Ground-state bootstrap of a soft mode with two components

On the whole of ℝ², with ħ = 1, H = ½(p_x² + p_y²) + V and
  V = 0.5(x² + y²) + 0.5(x² + y²)² + 0.25(x² + y²)³ + 2(x + y) − 0.5x².
Bound the ground energy E₀ on both sides.

Bounds, including derived ones, are rounded outwards (lower ones down, upper ones up). Widths, growth factors and percentages come from the printed numbers, and keep two significant digits.

Expanded, V = 0.25x⁶ + 0.75x⁴y² + 0.75x²y⁴ + 0.25y⁶ + 0.5x⁴ + x²y² + 0.5y⁴ + 0.5y² + 2x + 2y. The partial derivatives of V are
  V_x = 1.5x⁵ + 3x³y² + 1.5xy⁴ + 2x³ + 2xy² + 2
  V_y = 1.5x⁴y + 3x²y³ + 1.5y⁵ + 2x²y + 2y³ + y + 2
Stationarity, ⟨[H, O]⟩ = 0, gives
  O = xp_x: ⟨p_x²⟩ = 1.5⟨x⁶⟩ + 3⟨x⁴y²⟩ + 1.5⟨x²y⁴⟩ + 2⟨x⁴⟩ + 2⟨x²y²⟩ + 2⟨x⟩
  O = yp_y: ⟨p_y²⟩ = 1.5⟨x⁴y²⟩ + 3⟨x²y⁴⟩ + 1.5⟨y⁶⟩ + 2⟨x²y²⟩ + 2⟨y⁴⟩ + ⟨y²⟩ + 2⟨y⟩
  O = p_x: 1.5⟨x⁵⟩ + 3⟨x³y²⟩ + 1.5⟨xy⁴⟩ + 2⟨x³⟩ + 2⟨xy²⟩ + 2 = 0
  O = p_y: 1.5⟨x⁴y⟩ + 3⟨x²y³⟩ + 1.5⟨y⁵⟩ + 2⟨x²y⟩ + 2⟨y³⟩ + ⟨y⟩ + 2 = 0
So E₀ = ⟨ε⟩, with ε = x⁶ + 3x⁴y² + 3x²y⁴ + y⁶ + 1.5x⁴ + 3x²y² + 1.5y⁴ + y² + 3x + 3y.

Every state has ⟨O†O⟩ ≥ 0, and the ground state also has ⟨O†[H, O]⟩ ≥ 0, as O cannot lower its energy. For O = ∂_x + W, with a polynomial W, these are ⟨P⟩ ≥ 0 and ⟨N⟩ ≥ 0, where
  P = xV_x + W² − W_x, N = ½V_xx − 2WV_x + 0.5|∇W|², and likewise in the other variables.

From below:
  O = ∂_x + 1.01 + 1.45x − 0.046y − 0.212x² − 0.14xy + 0.079y² + 0.505x³ − 0.008x²y + 0.564xy² + 0.156y³: P₁ = 1.755025x⁶ − 0.00808x⁵y + 3.569704x⁴y² + 0.148536x³y³ + 1.8156x²y⁴ + 0.175968xy⁵ + 0.024336y⁶ − 0.21412x⁵ − 0.138008x⁴y − 0.157106x³y² − 0.225328x²y³ + 0.045432xy⁴ + 0.024648y⁵ + 3.509444x⁴ − 0.0103x³y + 3.62244x²y² + 0.378392xy³ − 0.008111y⁴ + 0.4053x³ − 0.402656x²y + 1.38126xy² + 0.307852y³ + 0.15926x² − 0.4002xy − 0.402304y² + 5.353x + 0.04708y − 0.4299
  O = ∂_y + 0.962 + 0.11x + 1.71y + 0.001x² − 0.222xy − 0.231y² + 0.013x³ + 0.408x²y − 0.14xy² + 0.447y³: P₂ = 0.000169x⁶ + 0.010608x⁵y + 1.662824x⁴y² − 0.102618x³y³ + 3.384352x²y⁴ − 0.12516xy⁵ + 1.699809y⁶ + 0.000026x⁵ − 0.004956x⁴y − 0.187438x³y² − 0.125442x²y³ − 0.133788xy⁴ − 0.206514y⁵ + 0.002861x⁴ + 0.133776x³y + 3.413382x²y² − 0.277896xy³ + 3.582101y⁴ + 0.025232x³ + 0.739572x²y − 1.07942xy² + 0.070008y³ − 0.393976x² + 0.229072xy + 2.138656y² + 0.43364x + 5.75204y − 0.784556
  ε − 0.5P₁ − 0.5P₂ = 0.122403x⁶ − 0.001264x⁵y + 0.383736x⁴y² − 0.022959x³y³ + 0.400024x²y⁴ − 0.025404xy⁵ + 0.1379275y⁶ + 0.107047x⁵ + 0.071482x⁴y + 0.172272x³y² + 0.175385x²y³ + 0.044178xy⁴ + 0.090933y⁵ − 0.2561525x⁴ − 0.061738x³y − 0.517911x²y² − 0.050248xy³ − 0.286995y⁴ − 0.215266x³ − 0.168458x²y − 0.15092xy² − 0.18893y³ + 0.117358x² + 0.085564xy + 0.131824y² + 0.10668x + 0.10044y + 0.607228
This is 0.581 plus a sum of squares, whose exact Gram matrix has size 10.
Hence E₀ ≥ 0.581.

From above:
  O = ∂_x + 2.9x + 0.1y − 0.1xy + 0.1y² + 0.3xy²: N₃ = −0.9x⁶y² − 1.8x⁴y⁴ − 0.9x²y⁶ + 0.3x⁶y − 0.3x⁵y² + 0.6x⁴y³ − 0.6x³y⁴ + 0.3x²y⁵ − 0.3xy⁶ − 8.7x⁶ − 0.3x⁵y − 18.6x⁴y² − 0.6x³y³ − 9.9x²y⁴ − 0.3xy⁵ + 0.4x⁴y − 0.4x³y² + 0.4x²y³ − 0.4xy⁴ − 7.85x⁴ − 0.4x³y − 6.92x²y² − 0.4xy³ + 0.795y⁴ − 0.06x²y − 1.08xy² − 0.03y³ + 3.005x² + 0.44xy + 1.495y² − 11.61x − 0.67y + 4.21
  O = ∂_y + 0.2x + 3.1y + 0.1x² − 0.1xy − 0.3x²y: N₄ = 0.9x⁶y² + 1.8x⁴y⁴ + 0.9x²y⁶ − 0.3x⁶y + 0.3x⁵y² − 0.6x⁴y³ + 0.6x³y⁴ − 0.3x²y⁵ + 0.3xy⁶ − 0.6x⁵y − 8.1x⁴y² − 1.2x³y³ − 17.4x²y⁴ − 0.6xy⁵ − 9.3y⁶ − 0.4x⁴y + 0.4x³y² − 0.4x²y³ + 0.4xy⁴ + 0.795x⁴ − 0.8x³y − 7.12x²y² − 0.8xy³ − 8.65y⁴ + 0.03x³ + 0.88x²y + 0.26xy² − 0.305x² − 0.14xy − 3.195y² − 1.07x − 12.42y + 5.325
  −ε − 0.18N₃ − 0.18N₄ + 0.27V_x + 0.22V_y = 0.566x⁶ + 0.162x⁵y + 1.806x⁴y² + 0.324x³y³ + 1.914x²y⁴ + 0.162xy⁵ + 0.674y⁶ + 0.405x⁵ + 0.33x⁴y + 0.81x³y² + 0.66x²y³ + 0.405xy⁴ + 0.33y⁵ − 0.2301x⁴ + 0.216x³y − 0.4728x²y² + 0.216xy³ − 0.0861y⁴ + 0.5346x³ + 0.2924x²y + 0.6876xy² + 0.4454y³ − 0.486x² − 0.054xy − 0.694y² − 0.7176x − 0.4238y − 0.7363
This is −1.32 plus a sum of squares, whose exact Gram matrix has size 9.
Hence E₀ ≤ 1.32.

Give weight 1 to x and y and weight 3 to each momentum. Both conditions, for all O up to a total weight, and stationarity, for products of two such O, form a semidefinite program in the moments. Its least and greatest ⟨H⟩ bound E₀, and its duals are checked exactly. The width between the bounds is relative to the zero-point energy, E₀ − min V ≈ 2.52.

constraints | free moments | lower | upper | width | seconds
⟨V⟩ with position moments only | 27 | −1.9144 | none | — | 0.02
weight 3, without ⟨O†[H, O]⟩ ≥ 0 | 24 | 0.584 | none | — | 0.03
weight 3 (12 operators) | 33 | 0.584 | 0.91 | 0.13 | 0.05
weight 4 (21 operators) | 60 | 0.6056 | 0.61031 | 0.0019 | 0.2
weight 5 (33 operators) | 94 | 0.609450 | 0.609538 | 3.5×10⁻⁵ | 0.8
weight 6 (51 operators) | 126 | 0.60947159 | 0.60947187 | 1.1×10⁻⁷ | 4

Trial states give E₀ ≤ 0.644 (Hartree product) and E₀ ≤ 0.60947171 (44 oscillator states a variable). The bootstrap's upper bound passes the first at weight 4.

With constraints left out at weight 4, each bound's distance from the opposite end of the best interval, [0.60947159, 0.60947171], grows by the factor in brackets:

restriction | lower | upper
momenta appear in no product | 0.597 (×3.2) | 0.89 (×330)
⟨O†O⟩ only without momenta | −0.33 (×240) | 0.680 (×84)
⟨O†O⟩ only to weight 3 | 0.585 (×6.3) | 0.72 (×130)
no O of weight 4 acts on x | 0.590 (×5.0) | 0.83 (×260)
no O of weight 4 acts on y | 0.590 (×5.0) | 0.80 (×230)

The same constraints bound other means. The further columns are uncertified.

mean of | certified at weight 4 | a loose optimum at weight 3, without ⟨O†[H, O]⟩ ≥ 0 | Hartree product state
x | [−0.4494, −0.4476] | −0.45 | −0.44
y | [−0.3751, −0.3735] | −0.38 | −0.36
x² | [0.4095, 0.4116] | 0.41 | 0.40
y² | [0.3397, 0.3413] | 0.34 | 0.33
xy | [0.1477, 0.1490] | 0.15 | 0.16
x⁴ | [0.3781, 0.3841] | 0.40 | 0.36
p_x² | [1.2644, 1.2733] | 1.25 | 1.27

The variance of x is at least 0.207, so the dipole sum rule makes its polarizability at least 4 × 0.207² ≥ 0.171. A Gaussian with variances 0.19 and 0.19, centred at (−0.43, −0.36), gives E₀ ≤ 0.7075, above the best upper bound by 3.9% of the zero-point energy. The harmonic approximation min V + ½Σω, with min V ≈ −1.9144 and ω ≈ 1.826, 3.256, gives 0.6266, which is provably too high.